Bosons with attraction between neighbours on the chain with third neighbours at filling 1/2

Each site of the infinite chain with third neighbours (short bonds join i to i + 1, and long bonds i to i + 3) holds any number of bosons, n = b†b. A site has 2 short bonds and 2 long bonds.
H = −Σ_short K_ij − ¼ Σ_long K_ij − ¼ Σ_short n_i n_j − (1/16) Σ_long n_i n_j + Σ u_i, with K_ij = b_i†b_j + h.c. and u = (3/2)n(n − 1).
Bound e, the lowest energy per site at mean density ⟨n⟩ = 1/2.

Bounds and percentage ranges are rounded outwards (lower ends down, upper ends up), and the tail's coefficients down. Gaps and other percentages come from the printed numbers.

Anderson's bound writes H as a sum of overlapping cluster Hamiltonians h, each at least its lowest level. A chemical potential handles the density: replacing u by v = u + 2n shifts e by 1. Each h conserves N = Σ n, so small N can be diagonalized (levels at or near the minimum are rounded down, to certified floors). For the tail of large N, h is bounded by a sum of one-site floors, since ±K_ij ≤ n_i + n_j, and 2n_i n_j ≤ n_i² + n_j².
A short bond has h = −K₁₂ − ¼n₁n₂ + 0.4(v₁ + v₂). On |1, 1⟩, |2, 0⟩ (symmetrized) it is [1.35, −2; −2, 2.8]. For N = 0…2 the lowest levels are 0, −0.2001, −0.052. For whole n the floor is 0.475n² − 0.8n ≥ 0.6n − 0.925 on each end, so h ≥ 0.6N − 1.85, which is at least −0.05 from N = 3 on.
A long bond has 1/4 times the h of a short bond.
So e ≥ −1 − 0.2001 − 0.0501 ≥ −1.251.

For the star of bonds around a site, let h be 0.54u + 0.96n at the centre, plus the mean of 0.36u + 0.78n − K − 0.25n n_centre over its 2 short neighbours, plus the mean of 0.1u + 0.17n − 0.25K − 0.0625n n_centre over its 2 long neighbours. For N = 0…5 the lowest levels are 0, −0.135, −0.1842, −0.1837, −0.139, −0.044, and none is below 0.100 from there to N = 9. For whole n the floor is 0.65375n² − 1.1n ≥ 0.24n − 0.68625 on the centre, 0.2075n² − 0.38n ≥ 0.24n − 0.4125 on each of 2 tips and 0.059375n² − 0.115n ≥ 0.24n − 0.53063 on each of 2 tips, so h ≥ 0.24N − 2.57251, which is at least −0.1726 from N = 10 on. The stars add up to H with u replaced by u + 1.91n, so e ≥ −0.955 − 0.1842 ≥ −1.140.

Trial states bound e from above. The best Gutzwiller product of one-site states that was found has probabilities P(0), P(1), … ≈ 0.555, 0.393, 0.050, 0.002, <0.001, … with |⟨b⟩| = 0.68. From its unrounded amplitudes, on-site energy 0.1713, neighbours' interaction −0.0781 and hopping −1.1705 give e ≤ −1.077. Products of clusters of 2 sites, holding 1/2 of the short bonds, give −1.082. Matrix-product states of bond dimension 2, 4, 8 and 12 give −1.100, −1.103, −1.103 and −1.103.

In the table, a cluster's bonds first have equal weights within a class, each with its share of its ends. Then each u, n, K_ij and n_i n_j gets its own weight. The chemical potential is optimized for every entry. Sectors up to the listed N are certified one by one, on symmetric states, which hold the lowest level by Perron–Frobenius. Two 4-rings on one bond include any other bond among their sites. A double star is a bond and every bond that touches it. 'With all neighbours' adds every adjacent site, and all bonds among them. An asterisk means that the tail's floor is reached, so a higher N could do better. Gaps from the reweighted bounds to −1.103 are relative to T = 1.18, the size of the hopping energy in the matrix-product state.
clusters | sites | N ≤ | states in the largest sector | e ≥ (equal) | e ≥ (reweighted) | gap | seconds
bonds | 2, 2 | 24 | 13 | −1.251 | −1.251 | 13% | 0.1
4-rings | 4, 4 | 6 | 44 | −1.163 | −1.161 | 4.9% | 0.2
4 consecutive sites | 4 | 6 | 44 | −1.161 | −1.161 | 4.9% | 0.06
stars | 5 | 9 | 245 | −1.141 | −1.139 | 3.1% | 0.4
5 consecutive sites | 5 | 8 | 255 | −1.136 | −1.136 | 2.8% | 0.2
two 4-rings on one bond | 6, 6 | 18 | 33649 | −1.137 | −1.136 | 2.8% | 100
6 consecutive sites | 6 | 11 | 2184 | −1.135 | −1.133 | 2.5% | 2
7 consecutive sites | 7 | 12 | 9324 | −1.125 | −1.123 | 1.7% | 6
double stars | 8, 8 | 17 | 58773 | −1.130 | −1.124 | 1.8% | 59
8 consecutive sites | 8 | 14 | 58200 | −1.124 | −1.122* | 1.6% | 25
bonds with all neighbours | 8, 8 | 14 | 58200 | −1.126* | −1.122* | 1.6% | 62
9 consecutive sites | 9 | 13 | 101850 | −1.122* | −1.119* | 1.4% | 39

For the 9 consecutive sites, leaving the weights of n, of u or of the bonds unoptimized gives −1.119, −1.120 or −1.119. With all weights free, also making equivalent sites agree on every P(n) up to n = 4 adds nothing visible. Thus −1.119 ≤ e ≤ −1.103, and the Gutzwiller bound is too high by 2.2% to 3.6% of T.

With the hopping scaled by s, using reweighted 7 consecutive sites:
s | e ≥ | Gutzwiller e ≤ | its largest |⟨b⟩|
1/4 | −0.282 | −0.268 | 0.60
1/2 | −0.545 | −0.514 | 0.65
3/4 | −0.829 | −0.789 | 0.67
5/4 | −1.423 | −1.372 | 0.69
3/2 | −1.726 (limited by the tail) | −1.672 | 0.69
2 | −2.337 | −2.280 | 0.70
As e is concave in s, the true hopping energy at s = 1 is at least (−2.337 + 1.103)/1 = −1.234 and at most (−1.103 + 0.545)/0.5 = −1.116.